Casimir bounds for Fe₉ as a 9-site fragment of the face-centred cubic lattice

All 9 sites are Fe³⁺ (s = 5/2). H = Σ J Sᵢ·Sⱼ over 13 bonds (model values, cm⁻¹):
J = 60 on 1–5, 3–4, 3–6, 7–8
J = 20 on 1–2, 1–4, 2–5, 4–5, 4–6, 6–7, 6–8, 7–9, 8–9
Bound E₀, the lowest of its 1.0×10⁷ energies, by splitting H into solvable pieces.

Bounds are rounded outwards (lower ones down, upper ones up). Gaps, the slack and its shares come from the printed numbers.

If H is a sum of pieces, E₀ is at least the sum of their lowest eigenvalues. S(A) sums the spins on the sites A, so S(A)² = Σ s(s+1) + 2Σ Sᵢ·Sⱼ. Two such spins of sizes a and b, coupled to c (written a ⊗ b → c), have S(A)·S(B) = [c(c+1) − a(a+1) − b(b+1)]/2. Images are under the 8 symmetries generated by (7 8), (1 5) and (1 7)(2 9)(4 6)(5 8).

Minimizing each bond, E₀ ≥ −9×20×(5/2)×(5/2 + 1) − 4×60×(5/2)×(5/2 + 1) = −3675. That would need S₄·S(1,3,5,6) = −4×8.75 = −35, below its minimum −27.5.

A star is a site with some of its neighbours. A linear program shares the couplings among stars:
  20 S₁·S(2,4,5) ≥ −20×(5/2)×(15/2 + 1) = −425; likewise S₅·S(1,2,4), S₇·S(6,8,9) and S₈·S(6,7,9)
  50 S₃·S(4,6) ≥ −50×(5/2)×(5 + 1) = −750
  10 S₄·S(3,6) ≥ −10×(5/2)×(5 + 1) = −150; likewise S₆·S(3,4)
  20 S₁·S₅ ≥ −20×(5/2)×(5/2 + 1) = −175; likewise S₇·S₈
Pairs in several pieces get their full J: 3×20 = 60 on 1–5; 50 + 10 = 60 on 3–4; 2×10 = 20 on 4–6 (and pairs equivalent by symmetry). So E₀ ≥ −4×425 − 750 − 2×150 − 2×175 = −3100. No weights do better: ⟨Sᵢ·Sⱼ⟩ = −6.25 on 1–2, 1–4, 2–5, 4–5, 6–7, 6–8, 7–9, 8–9; −8.75 on 1–5, 7–8; −7.5 on 3–4, 3–6, 4–6 obeys all such inequalities at this energy. But it makes S(3,4,6)² = 26.25 + 2×(−3×7.5) = −18.75, below its minimum 0.75.

Adding triangles:
  10 S(1,2,5)² ≥ 10×(1/2)×(3/2) = 7.5; likewise S(7,8,9)²
  10 S(1,4,5)² ≥ 10×(1/2)×(3/2) = 7.5; likewise S(6,7,8)²
  40 S₃·S(4,6) ≥ −40×(5/2)×(5 + 1) = −600
  10 S(3,4,6)² ≥ 10×(1/2)×(3/2) = 7.5
  20 S₁·S₅ ≥ −20×(5/2)×(5/2 + 1) = −175; likewise S₇·S₈
Pairs in several pieces get their full J: 3×20 = 60 on 1–5; 40 + 20 = 60 on 3–4 (and pairs equivalent by symmetry). Subtract the squares' s(s+1) terms, 150×8.75 = 1312.5. So E₀ ≥ 2×7.5 + 2×7.5 − 600 + 7.5 − 2×175 − 1312.5 = −2225. Bicliques such as S(1,5)·S(2,4) gain nothing.

S(A)², S(B)² and S(A)·S(B) commute, so mixed pieces are solvable too, bonded or not:
  20 S(1,5)·S(2,4) + 30 S(1,5)² is least at 2 ⊗ 5 → 3: 20×(−12) + 30×6 = −60 [2 images]
  60 S₃·S(4,6) + 10 S(4,6)² is least at 5/2 ⊗ 5 → 5/2: 60×(−15) + 10×30 = −600
Subtract the squares' s(s+1) terms, 140×8.75 = 1225. So E₀ ≥ −2×60 − 600 − 1225 = −1945.

Any state's mean energy bounds E₀ from above. A collinear state with 3, 5, 7 down frustrates 1–2, 1–4, 4–6, 6–8, 8–9 and gives −4×375 − 4×125 + 5×125 = −1375. In a coupled state Sᵢ acts as gᵢS(A) (projection theorem), with g = 1 at first. Joining A to B adds the energy K times the product S(A)·S(B), where K = Σ J gᵢgⱼ over the bonds between them:
  Align S(4,6) to 5: g = 1/2, inner bonds 20×6.25 = 125.
  S₃ with S(4,6), 5/2 ⊗ 5 → 5/2: product (8.75 − 8.75 − 30)/2 = −15, K = 2×60×(1/2) = 60, energy −900; g scales by (8.75 − 15)/8.75 = −5/7 and 12/7.
  S₂ with S(3,4,6), 5/2 ⊗ 5/2 → 5: product (30 − 8.75 − 8.75)/2 = 6.25, K = 0, energy 0; g scales by 1/2 and 1/2.
  S₁ with S₅, 5/2 ⊗ 5/2 → 1: product (2 − 8.75 − 8.75)/2 = −7.75, K = 60, energy −465; g scales by 1/2 and 1/2.
  S(1,5) with S(2,3,4,6), 1 ⊗ 5 → 4: product (20 − 2 − 30)/2 = −6, K = 2×20×(1/2)×(1/2) + 2×20×(3/7)×(1/2) = 130/7, energy −780/7; g scales by (2 − 6)/20 = −1/5 and 6/5.
  S(1…6) with S₉, 4 ⊗ 5/2 → 13/2: product (48.75 − 20 − 8.75)/2 = 10, K = 0, energy 0; g scales by (20 + 10)/48.75 = 8/13 and 5/13.
  S₇ with S₈, 5/2 ⊗ 5/2 → 1: product (2 − 8.75 − 8.75)/2 = −7.75, K = 60, energy −465; g scales by 1/2 and 1/2.
  S(1…6,9) with S(7,8), 13/2 ⊗ 1 → 11/2: product (35.75 − 48.75 − 2)/2 = −7.5, K = 2×20×(144/455)×(1/2) + 2×20×(5/13)×(1/2) = 1276/91, energy −9570/91.
So E₀ ≤ 125 − 900 − 2×465 − 780/7 − 9570/91 < −1921.5, with S = 11/2.

method | certified E₀ | relative gap to −1934.3
13 bonds | ≥ −3675.0 | 90%
+ 41 stars | ≥ −3100.0 | 60%
+ 5 triangles | ≥ −2225.0 | 15%
+ 2 bicliques | ≥ −2225.0 | 15%
3 pieces as above | ≥ −1945.0 | 0.55%
SDP, ⟨O†O⟩ ≥ 0 for O linear in the spins (13 moments, <0.1 s) | ≥ −2158.4 | 12%
SDP, O quadratic (181 moments, 0.2 s) | ≥ −1949.3 | 0.78%
collinear | ≤ −1375.0 | 29%
coupled | ≤ −1921.5 | 0.66%
matrix-product state (53 multiplets kept, S = 11/2, 4 s) | ≤ −1934.3 | 0

Uncertified ⟨Sᵢ·Sⱼ⟩, averaged over images, in the matrix-product state (coupled state in brackets): −1.52 (−1.47) on 1–2, −1.38 (−1.24) on 1–4, −7.75 (−7.75) on 1–5, −7.44 (−7.50) on 3–4, 6.04 (6.25) on 4–6. The last split's slack, −1934.3 + 1945 = 10.7, divides among its pieces by how far their means in that state (from unrounded correlations) exceed their minima:
piece | mean | minimum | share with images
20 S(1,5)·S(2,4) + 30 S(1,5)² | −56.16 | −60 | 72%
60 S₃·S(4,6) + 10 S(4,6)² | −597.0 | −600 | 28%